Enclosing the natural occupation numbers of the adenine radical cation

The adenine radical cation, C₅H₅N₅⁺, has the SMILES Nc1ncnc2[nH]cnc12 when neutral, whose order numbers its heavy atoms. It is held planar, with these (y, z) in Å: N1 (1.87, −1.70), C2 (0.65, −1.18), N3 (−0.42, −2.02), C4 (−1.63, −1.50), N5 (−1.99, −0.16), C6 (−0.95, 0.63), N7 (−0.89, 2.02), C8 (0.42, 2.36), N9 (1.25, 1.30), C10 (0.42, 0.24), H on N1 (1.97, −2.71), H on N1 (2.70, −1.11). The other hydrogens lie on the outer bisectors, with C–H = 1.09 Å and N–H = 1.01 Å. Ĥ is the Coulomb Hamiltonian of 7 of its 11 valence π electrons (62 electrons in all are frozen) in 8 orbitals: π₃² π₄² π₅² π₆¹ of Hartree–Fock (ROHF) in 6-31G, and the 4 virtual π combinations closest to the STO-3G space. Its rounded integrals define a finite-basis problem, not the continuum one. Energies are in mEh, with totals counted from E(ROHF) = −464.011 Eh. The spin-averaged Fock levels are π₃ −689 (28% on N5), π₄ −625 (32% on N7), π₅ −580 (37% on N3), π₆ −380 (25% on C10), π₇ −26 (26% on C2), π₈ 20 (30% on C6), π₉ 73 (33% on C8) and π₁₀ 215. Percentages are uncertified weights of orbitals on atoms and, below, of vectors in excitations i → a of the ROHF determinant (only the largest are listed).

ψ is the lowest of 2352 ²A″ states (in Cs), and n₁ ≥ … ≥ n₈ are the eigenvalues of its spin-summed one-electron density matrix. Given sharp floors L under its energy and β under the next level, bound them from the energies E and occupations of trial states φ: configuration interaction truncated by excitation rank. Bounds are rounded outwards. Widths are taken from the printed bounds; other table entries, intermediate steps and diagnostics use unrounded values.

As an exception, sums of occupations come from their rounded bounds. The margin (±) from Weyl's inequality is rounded up.

The second ²A″ level (81% π₅ → π₆), rounded down, is β = 25. A verified Cholesky factorization of Ĥ − β plus a rank-one term proves that only ψ lies below it (this step needs the whole matrix, and is not timed below). A converged Temple bound gives L ≈ −58.352. By Eckart, the angle between φ and ψ has sin²θ ≤ (E − L)/(β − L). Half of any orbital's occupation is a probability, sin²α, and no measurement separates two states by more than their angle, so α moves by at most θ. By min–max this holds for each n_k.

CISDT lies 1.4306 above L, so θ ≤ arcsin √(1.4306/83.352) ≈ 0.1314. Its n₅ = 0.0434 has α = 0.1478, so ψ's lies between 2 sin²(0.1478 − θ) and 2 sin²(0.1478 + θ), in [0.0005, 0.1519]. Its n₃ = 1.9464 has α = 1.4063, so ψ's lies between 2 sin²(1.4063 − θ) and 2 sin²(1.4063 + θ), in [1.829, 1.998]. Weyl's inequality with the trace distance gives only n₅ = 0.0434 ± 0.263, which does not even prove it positive. The last column divides by the uncertified true n₅ = 0.0464.
φ | dimension | ms to find φ | E − L | θ ≤ | true θ (uncertified) | n₃ of φ | of ψ | n₅ of φ | of ψ | width/n₅
ROHF | 1 | <0.1 | 58.4 | 0.992 | 0.31 | 2 | [0.599, 2] | 0 | [0, 1.401] | 30
CIS | 32 | 0.2 | 51.6 | 0.906 | 0.27 | 1.9917 | [0.638, 2] | 0.0083 | [0, 1.362] | 29
CISD | 278 | 5 | 3.67 | 0.212 | 0.065 | 1.9520 | [1.742, 2] | 0.0390 | [0, 0.238] | 5.1
CISDT | 984 | 110 | 1.43 | 0.132 | 0.031 | 1.9464 | [1.829, 1.998] | 0.0434 | [0.0005, 0.1519] | 3.3
CISDTQ | 1835 | 690 | 0.0508 | 0.0247 | 0.0049 | 1.9427 | [1.925, 1.959] | 0.0463 | [0.032, 0.063] | 0.67
CISDTQ5 | 2264 | 1100 | 0.00733 | 0.00938 | 0.0017 | 1.9426 | [1.936, 1.949] | 0.0464 | [0.040, 0.053] | 0.28

With CISDTQ5's θ ≤ 0.00938:
occupation | φ's natural orbital | in φ | α | in ψ
n₁ | 91% π₄ | 1.9643 | 1.4367 | [1.9591, 1.9691]
n₂ | 80% π₃ | 1.9615 | 1.4317 | [1.956, 1.967]
n₃ | 86% π₅ | 1.9426 | 1.4005 | [1.936, 1.949]
n₄ | 98% π₆ | 1.0061 | 0.7884 | [0.987, 1.025]
n₅ | 51% π₈ | 0.0464 | 0.1529 | [0.040, 0.053]
n₆ | 38% π₈ | 0.0338 | 0.1303 | [0.0291, 0.0388]
n₇ | 71% π₉ | 0.0295 | 0.1218 | [0.0251, 0.0343]
n₈ | 93% π₁₀ | 0.0159 | 0.0892 | [0.0127, 0.0194]

The weak occupations, from n₅ on, add up to [0.106, 0.146], while 7 less the others gives [0.089, 0.162]. Between 0.02 and 1.98, a common rule for choosing active orbitals, lie n₁ to n₇, and provably no others. Lowering L by 0.1 would widen n₅ to [0.027, 0.071], by 1 to [0.003, 0.135] and by 10 to [0, 0.438].